A waveguide of width 3 with two bulges

x | 0 | 4 | 5 | 7 | 10 | 12 | 15 | 17 | 20
ceiling | 3 | 2 | 1 | 4 | 2 | −2 | −3 | 0 | −1
floor | 0 | 0 | 0 | 0 | −2 | −3 | −4 | −4 | −4

Two hard walls run straight between these heights, and level beyond them. Bound the eigenvalues λₙ of −∇² below the continuum.

Bounds are rounded outwards (lower ones down, upper ones up), and all levels with the potential V are rounded down. Gaps and percentages come from the printed numbers, and those over 300% keep two significant digits.

The continuum's edge is π²/9 = 1.096623. A cross-section of width w costs at least V = π²/w², so the lowest level of −f″ + Vf is a lower bound. Trial states f(x) times the local transverse ground state instead see W = V + (π²(a² + ab + b²)/3 + (a − b)²/4)/w², where a and b are the floor's and ceiling's slopes. So every level of −f″ + Wf is an upper bound (Born–Huang).

x | w | a, b | Ww²
0 to 4 | 3 to 2 | 0, −1/4 | 49π²/48 + 1/64 = 10.09
4 to 5 | 2 to 1 | 0, −1 | 4π²/3 + 1/4 = 13.41
5 to 7 | 1 to 4 | 0, 3/2 | 7π²/4 + 9/16 = 17.83
7 to 10 | 4 | −2/3, −2/3 | 13π²/9 = 14.26
10 to 12 | 4 to 1 | −1/2, −2 | 11π²/4 + 9/16 = 27.70
12 to 15 | 1 | −1/3, −1/3 | 10π²/9 = 10.97
15 to 17 | 1 to 4 | 0, 3/2 | 7π²/4 + 9/16 = 17.83
17 to 20 | 4 to 3 | 0, −1/3 | 28π²/27 + 1/36 = 10.26

At the energy edge − κ², the solution that decays on the left starts with f′/f = κ. By Sturm, a level lies lower exactly if f has a node or ends with f′/f < −κ. In unit steps, integrate with each step's least V at κ = 0.53, and with its largest W at κ = 0. The integration carries unrounded values.

to x | w there | least V | f′/f | largest W | f′/f
1 | 11/4 | 1.097 | 0.530 | 1.334 | 0.221
2 | 5/2 | 1.305 | 0.653 | 1.615 | 0.559
3 | 9/4 | 1.579 | 0.831 | 1.993 | 0.876
4 | 2 | 1.950 | 1.034 | 2.523 | 1.161
5 | 1 | 2.467 | 1.264 | 13.409 | 3.506
6 | 5/2 | 1.579 | 0.931 | 17.834 | 4.1
7 | 4 | 0.617 | 0.359 | 2.853 | 1.425
8 | 4 | 0.617 | 0.105 | 0.891 | 0.476
9 | 4 | 0.617 | −0.097 | 0.891 | 0.168
10 | 4 | 0.617 | −0.346 | 0.891 | −0.044
11 | 5/2 | 0.617 | −0.888 | 4.433 | 1.730
12 | 1 | 1.579 | −0.962 | 27.704 | 5.2
13 | 1 | 9.870 | 2.981 | 10.966 | 3.144
14 | 1 | 9.870 | 3.009 | 10.966 | 3.142
15 | 1 | 9.870 | 3.009 | 10.966 | 3.142
16 | 5/2 | 1.579 | 1.059 | 17.834 | 4.1
17 | 4 | 0.617 | 0.396 | 2.853 | 1.425
18 | 11/3 | 0.617 | 0.128 | 0.763 | 0.402
19 | 10/3 | 0.734 | 0.039 | 0.924 | 0.153
20 | 3 | 0.888 | 0.106 | 1.140 | 0.170

The first ends above −0.53 with no node, so no level is below 0.8157. The second fails to show binding. These and finer steps give these levels, where with V only the first is a bound:

step | levels with V | with W
1 | 0.8243, 0.9325 | unbound
1/4 | 0.8799, 1.0008 | 1.09434
1/32 | 0.8995, 1.0226 | 1.0855

Cutting off a lead 1.5 widths down with a Robin wall of coefficient κ leaves a tail that costs at least its threshold minus κ². So λₙ is at least the smaller of that and the cut region's n-th level, which finite elements bound by Lehmann–Goerisch. The same functions, with tails that decay at the rate κ, give upper bounds. Binding is the edge minus the upper bound.

n | κ | lower | upper | binding/edge | gap/binding
1 | 0.1627 | 1.07011 | 1.07012 | 2.42% | 0.038%

Neumann cuts at x = 0 and 20 leave level 2 at or above 1.196, so exactly one level lies below the edge. Of the binding energy of λ₁, in steps of 1/32, V gives 740%, and W gives 42%. The stepped V also has one spurious level.